Stability against breakup of d π⁺ K⁻ μ⁻

Four point charges move in continuous three-dimensional space, with H = Σ pᵢ²/2mᵢ + Σᵢ<ⱼ qᵢqⱼ/rᵢⱼ and ħ = 1. Particles 1 to 4 are d, K⁻, π⁺, μ⁻, with charges +1, −1, +1, −1 and masses 17.75, 4.672, 1.321, 1 in muon masses, so that energies are in muonic hartree. Only Coulomb forces act, and nothing decays. E is the bottom of the spectrum, at zero total momentum. Labels such as 12 name groups of particles. Is there a bound state, and by how much?

All bounds are rounded outwards (lower ones down, upper ones up). Percentages come from the printed numbers and, except the first trial function's, are rounded down.

By the HVZ theorem the continuum starts at the lowest breakup into two fragments. A trial energy proves binding only against lower bounds on those. A fragment with no attraction counts as 0, and a pair with attraction −g/r and ν = 1/mᵢ + 1/mⱼ has −g²/(2ν). Triples are bounded below by a verified local energy (Barta) or by their pairs. Upper bounds come from Gaussians or from their own breakups. Rounded outwards:
12 (d K⁻): g = 1, ν = 1/17.75 + 1/4.672, energy [−1.849256, −1.849255]
14 (d μ⁻): g = 1, ν = 1/17.75 + 1, energy [−0.473334, −0.473333]
23 (K⁻ π⁺): g = 1, ν = 1/4.672 + 1/1.321, energy [−0.514911, −0.514910]
34 (π⁺ μ⁻): g = 1, ν = 1/1.321 + 1, energy [−0.284576, −0.284575]
123 (d K⁻ π⁺): [−1.852020, −1.849255], not shown to be below its pair 12
124 (d K⁻ μ⁻): [−1.852120, −1.849255], not shown to be below its pair 12
134 (d π⁺ μ⁻): [−0.474120, −0.473333], not shown to be below its pair 14
234 (K⁻ π⁺ μ⁻): [−0.516055, −0.514910], not shown to be below its pair 23

The breakups are:
fragments | their charges | energy
12 + 34 | 0, 0 | [−2.133832, −2.133830]
124 + 3 | −1, +1 | [−1.852120, −1.849255]
123 + 4 | +1, −1 | [−1.852020, −1.849255]
14 + 23 | 0, 0 | [−0.988245, −0.988243]
234 + 1 | −1, +1 | [−0.516055, −0.514910]
134 + 2 | +1, −1 | [−0.474120, −0.473333]
13 + 24 | +2, −2 | 0
The lowest is 12 + 34.

A first trial function is exp(−Σ aᵢⱼrᵢⱼ²), with a₁₂ = 3.9, a₁₄ = 0.0017, a₂₃ = 0.0020, a₃₄ = 0.091 and the rest zero. Its kinetic energy is (3/2)Σaν ≈ (3/2)(3.9 × 0.2704 + 0.0017 × 1.056 + 0.0020 × 0.9710 + 0.091 × 1.757) ≈ 1.827. Each ⟨1/r⟩ is √(8/(πΩ)), where Ω is the pair's resistance in a network of conductances aᵢⱼ: Ω₁₂ = 0.2564, Ω₁₃ = 272.6, Ω₁₄ = 273.5, Ω₂₃ = 272.6, Ω₂₄ = 273.5, Ω₃₄ = 10.88. The potential energy is −3.151 + 0.09665 − 0.09649 − 0.09665 + 0.09649 − 0.4838 ≈ −3.635. The total, about −1.808, is 15% short of −2.133832.

Sums of such Gaussians, with every aᵢⱼ locally optimized as a random search adds terms, under a growing cap on their widths, give in ball arithmetic the upper bounds U. Margins are relative, and rounded down.
Gaussians | U | margin below −2.133832 | seconds
1 | −1.8082 | −15.3% | 0.06
3 | −2.0664 | −3.17% | 0.3
8 | −2.1276 | −0.293% | 0.8
20 | −2.133182 | −0.0305% | 1.6
60 | −2.133730 | −0.00479% | 3.4
200 | −2.133771 | −0.00286% | 12

The best U stays 5.9×10⁻⁵ above the fragments' upper bound, with ⟨r₂₄⟩ = 98 in the last trial state. So no binding is found, though these bounds don't exclude it. A separate splitting of H into triples gives E ≥ −2.1518, so the binding energy is at most 0.0180.